Ground state of 6 particles with the logarithmic repulsion −ln r on a ring torus

6 identical classical particles lie on the torus (ρ − 3)² + z² = 1 (ρ is the distance from the z axis). Each of the 15 pairs adds v = −ln r, with r the straight-line distance. Enclose the lowest energy E₀ over all configurations.

Bounds are rounded outwards (lower ones down, upper ones up). Gaps come from the printed bounds.

The tangent in r² at r = 6.2 gives v ≥ −1.3246 − 0.013008r² (rounded outwards). All points lie in a ball of squared radius 16, so Σ_pairs r² ≤ 576, and E₀ ≥ −27.37. A regular 6-gon at ρ = 4 has the distances 4, 6.928, 8. Unrounded, they give v = −1.386294, −1.935601, −2.079442, so E₀ ≤ −26.16969.

The best of 600 numerical descents (point group D6h), with its particles grouped by place on the meridian, and with distances and energies from the unrounded positions:
particles | ρ | z | azimuths φ (°) | nearest r | Σv within
6 | 4 | 0 | 0 60 120 180 240 300 | 4 | −26.16969
The total, verified and rounded up, gives E₀ ≤ −26.16969.

Let K(x, x′) = Σ_m K_m(s, s′) cos m(φ − φ′), s being the place on the meridian. If each K_m is a positive semidefinite form in a few functions of s, then Σ_ij K, with i = j included, is a sum of squares. Subtracting it and sharing the one-body terms among the pairs gives E₀ ≥ 15 min [v − 2K(x, x′) + W(x) + W(x′)] with W = −K(x, x)/5. With functions adapted to the trial configuration above, a semidefinite program picks K at sampled positions, and the minimum is then bounded rigorously on small cells that cover all positions. Its dual, the relaxed optimum, is a pair distribution that no configuration need have. The table gives its (uncertified) particle count and mean z. Gaps are relative to 6a|v′(a)| = 6.00, with a = 4.00 the median nearest distance.
functions for m = 0, 1, … | relaxed optimum | lower bound | gap | seconds
2 1 1 | 6 at ≈0 | −26.485 | 5.3% | 4.3
4 1 1 1 | 6 at ≈0 | −26.2304 | 1.0% | 4.9
4 3 3 1 1 | 6 at ≈0 | −26.17006 | 0.0062% | 5.0

A harmonic costs nothing on a thin ring where its own sum vanishes. On the trial's largest row, the unrounded angles give Σ_ij cos m(φ − φ′) = 0 for m = 1 to 4. Most of the best kernel's gap of 0.00037 is lost in passing from sampled positions to whole cells.

In all, −26.17006 ≤ E₀ ≤ −26.16969, a gap of 0.0062% against the tangent's 20%.